Enclosing the natural occupation numbers of triplet AlAs

AlAs has a bond of 2.55 Å, with z pointing from Al to As. Ĥ is the Coulomb Hamiltonian of 8 electrons (38 more are frozen) in 8 orbitals: 10σ² 11σ² 12σ² 5π² of Hartree–Fock (ROHF) in cc-pVTZ, and the 3 virtual combinations closest to the STO-3G space. Its rounded integrals define a finite-basis problem, not the continuum one. Energies are in mEh, with totals counted from E(ROHF) = −2476.148 Eh. The spin-averaged Fock levels are 10σ −704 (91% on As), 11σ −424 (64% on Al), 12σ −271 (53% on Al), 5π −153 (96% on As), 6π 247 (96% on Al) and 13σ 367 (72% on Al). Percentages are uncertified weights of orbitals on atoms and, below, of vectors in excitations i → a of the ROHF determinant (only the largest are listed).

ψ is the lowest of 584 ³A₂ states (in C₂v), and n₁ ≥ … ≥ n₈ are the eigenvalues of its spin-summed one-electron density matrix. Given sharp floors L under its energy and β under the next level, bound them from the energies E and occupations of trial states φ: configuration interaction truncated by excitation rank. Bounds are rounded outwards. Widths are taken from the printed bounds; other table entries, intermediate steps and diagnostics use unrounded values.

As an exception, sums of occupations come from their rounded bounds. The margin (±) from Weyl's inequality is rounded up.

The second ³A₂ level (83% 12σ² → 5π 6π), rounded down, is β = 231. A verified Cholesky factorization of Ĥ − β plus a rank-one term proves that only ψ lies below it (this step needs the whole matrix, and is not timed below). A converged Temple bound gives L ≈ −27.4031. By Eckart, the angle between φ and ψ has sin²θ ≤ (E − L)/(β − L). Half of any orbital's occupation is a probability, sin²α, and no measurement separates two states by more than their angle, so α moves by at most θ. By min–max this holds for each n_k.

CISD lies 0.56289 above L, so θ ≤ arcsin √(0.56289/258.403) ≈ 0.04669. Its n₆ = 0.0207 has α = 0.1020, so ψ's lies between 2 sin²(0.1020 − θ) and 2 sin²(0.1020 + θ), in [0.006, 0.044]. Its n₃ = 1.9572 has α = 1.4240, so ψ's lies between 2 sin²(1.4240 − θ) and 2 sin²(1.4240 + θ), in [1.926, 1.981]. Weyl's inequality with the trace distance gives only n₆ = 0.0207 ± 0.0934, which does not even prove it positive. The last column divides by the uncertified true n₆ = 0.0217.
φ | dimension | ms to find φ | E − L | θ ≤ | true θ (uncertified) | n₃ of φ | of ψ | n₆ of φ | of ψ | width/n₆
ROHF | 1 | <0.1 | 27.4 | 0.332 | 0.18 | 2 | [1.787, 2] | 0 | [0, 0.213] | 9.8
CIS | 12 | 0.4 | 26.0 | 0.323 | 0.18 | 1.9974 | [1.753, 2] | 0.0026 | [0, 0.247] | 11
CISD | 91 | 1 | 0.563 | 0.0467 | 0.020 | 1.9572 | [1.926, 1.981] | 0.0207 | [0.006, 0.044] | 1.8
CISDT | 280 | 5 | 0.234 | 0.0302 | 0.012 | 1.9567 | [1.937, 1.973] | 0.0212 | [0.010, 0.036] | 1.2
CISDTQ | 496 | 18 | 0.00340 | 0.00363 | 0.0012 | 1.9559 | [1.9536, 1.9580] | 0.0217 | [0.0201, 0.0232] | 0.14

With CISDTQ's θ ≤ 0.00363:
occupation | φ's natural orbital | in φ | α | in ψ
n₁ | 79% 10σ | 1.9975 | 1.5355 | [1.9969, 1.9981]
n₂ | 54% 12σ | 1.9856 | 1.4859 | [1.9843, 1.9869]
n₃ | 61% 11σ | 1.9559 | 1.4217 | [1.9536, 1.9580]
n₄, n₅ | 100% 5π | 1.0002 | 0.7855 | [0.992, 1.008]
n₆, n₇ | 100% 6π | 0.0217 | 0.1042 | [0.0201, 0.0232]
n₈ | 100% 13σ | 0.0172 | 0.0929 | [0.0159, 0.0186]

The weak occupations, from n₆ on, add up to [0.0561, 0.0650], while 8 less the others gives [0.041, 0.082]. Between 0.02 and 1.98, a common rule for choosing active orbitals, lie n₃ to n₇, and provably no others. Lowering L by 0.1 would widen n₆ to [0.014, 0.031], by 1 to [0.003, 0.055] and by 10 to [0, 0.173].

Varying Al–As, with new orbitals, CISDTQ gives:
Al–As | E − L | β − L | θ ≤ | n₃ of φ | of ψ | n₆ of φ | of ψ
2.20 Å | 0.00256 | 254 | 0.00318 | 1.9608 (12σ) | [1.9590, 1.9626] | 0.0200 (6π) | [0.0187, 0.0214]
2.55 Å | 0.00340 | 258 | 0.00363 | 1.9559 (11σ) | [1.9536, 1.9580] | 0.0217 (6π) | [0.0201, 0.0232]
3.00 Å | 0.00295 | 255 | 0.00340 | 1.9504 (11σ) | [1.9483, 1.9526] | 0.0278 (13σ) | [0.0262, 0.0294]
3.40 Å | 0.00175 | 218 | 0.00284 | 1.9467 (11σ) | [1.9448, 1.9485] | 0.0375 (13σ) | [0.0359, 0.0391]
4.10 Å | 0.000452 | 169 | 0.00164 | 1.9424 (11σ) | [1.9412, 1.9435] | 0.0500 (13σ) | [0.0489, 0.0511]